An electron and a repulsive charge in a spherical cavity: Temple and Lehmann bounds

In effective atomic units, H = −½∇² + 1/r acts in the 3D continuum region r < 0.5, with ψ = 0 at r = 0.5. Enclose E, the second level with ℓ = 0. Levels are counted within that sector.

Bounds, including intermediate ones, are rounded outwards (lower ones down, upper ones up). Gaps and percentages come from the printed numbers.

If E < ρ ≤ E₃, the third level, then (H − E)(H − ρ) ≥ 0. That gives Temple's E ≥ ⟨H⟩ − variance/(ρ − ⟨H⟩) whenever ⟨H⟩ < ρ. Since 1/r ≥ 2, and the third level without it is at least 177.6, E₃ ≥ 179.6. Rounding down, take ρ = 179.

Put r = ½x and write the radial function as f(x). On 0 < x < 1,
  Hf = [−2x f″ − 4f′ + 2f]/x.
The measure is x² dx, and f needs f(1) = 0. The first four basis functions are
  f₁ = 1 − x,  Hf₁ = 6/x − 2
  f₂ = x − x²,  Hf₂ = −4/x + 14 − 2x
  f₃ = x² − x³,  Hf₃ = −12 + 26x − 2x²
  f₄ = x³ − x⁴,  Hf₄ = −24x + 42x² − 2x³
i, j | ⟨fᵢ, fⱼ⟩ | ⟨fᵢ, Hfⱼ⟩ | ⟨Hfᵢ, Hfⱼ⟩
1, 1 | 1/30 | 5/6 | 76/3
1, 2 | 1/60 | 2/5 | 29/3
2, 2 | 1/105 | 3/10 | 262/15
1, 3 | 1/105 | 7/30 | 44/5
2, 3 | 1/168 | 23/105 | 17
3, 3 | 1/252 | 11/60 | 2104/105
1, 4 | 1/168 | 16/105 | 127/15
2, 4 | 1/252 | 23/140 | 1754/105
3, 4 | 1/360 | 19/126 | 1503/70
4, 4 | 1/495 | 167/1260 | 7673/315

The 2×2 secular equation ε² − 116ε + 2268 = 0 has roots 24.895 and 91.106 (rounded up), so E ≤ 91.106. Lehmann's vector, which maximizes the Temple bound, is near
  f = f₁ − 2f₂ = 1 − 3x + 2x²,
  Hf = 14/x − 30 + 4x,
with ⟨H⟩ = 91 ≈ 91.00 and variance 3591. Subtracting 3591/88 ≈ 40.81 gives E ≥ 50.1.
The 3×3 secular equation ε³ − 329ε² + 26880ε − 475944 = 0 has roots 24.513, 90.909 and 213.58 (rounded up), so E ≤ 90.909. Lehmann's vector is near
  f = 6f₁ − 10f₂ − 3f₃ = 6 − 16x + 7x² + 3x³,
  Hf = 76/x − 116 − 58x + 6x²,
with ⟨H⟩ = 1545/17 ≈ 90.9 and variance 3511. Subtracting 3511/88.1 ≈ 39.9 gives E ≥ 51.0.
The 4×4 secular equation ε⁴ − 736.0000ε³ + 158880.0ε² − 1.097126e7 ε + 1.839436e8 ≈ 0 has roots 24.512, 85.197, 213.26 and 413.04 (rounded up), so E ≤ 85.197. Lehmann's vector is near
  f = 4f₁ + 8f₂ − 47f₃ + 31f₄ = 4 + 4x − 55x² + 78x³ − 31x⁴,
  Hf = −8/x + 668 − 1982x + 1396x² − 62x³,
with ⟨H⟩ = 124003/1453 ≈ 85.3427 and variance 59.23. Subtracting 59.23/93.66 ≈ 0.6324 gives E ≥ 84.710.

More polynomials close the gap, which is given relative to Δ = E₃ − E ≈ 99.5:
functions | Ritz upper | Temple with Ritz's vector | Lehmann lower | gap/Δ | seconds
2 | 92 | 50 | 50 | 0.42 | 0.002
3 | 91 | 51 | 51 | 0.40 | 0.003
4 | 85.20 | 83.86 | 84.76 | 0.0044 | 0.004
5 | 85.19 | 83.96 | 84.78 | 0.0041 | 0.005
7 | 85.1279 | 85.1197 | 85.1252 | 2.7e-5 | 0.008
9 | 85.1277196 | 85.1277040 | 85.1277147 | 4.9e-8 | 0.01

The lower bound that each floor gives, with four functions (the last is min Hψ/ψ for a polynomial with two nodes):
floor | ρ | Lehmann
potential's minimum | 179.6 | 84.769
local energy | 184.6 | 84.797
At ρ = 179, raising the lower bound from 84.76 to 85.1277147 closes 84% of the 4-function gap.

Local-energy bounds on the lowest level at four values of ℓ:
ℓ | lower | upper
0 | 24.511 | 24.512
1 | 44.063 | 44.064
2 | 69.694 | 69.695
3 | 100.690 | 100.691
So E lies above the lowest levels of ℓ = 0, 1 and 2, and below every level of ℓ = 3.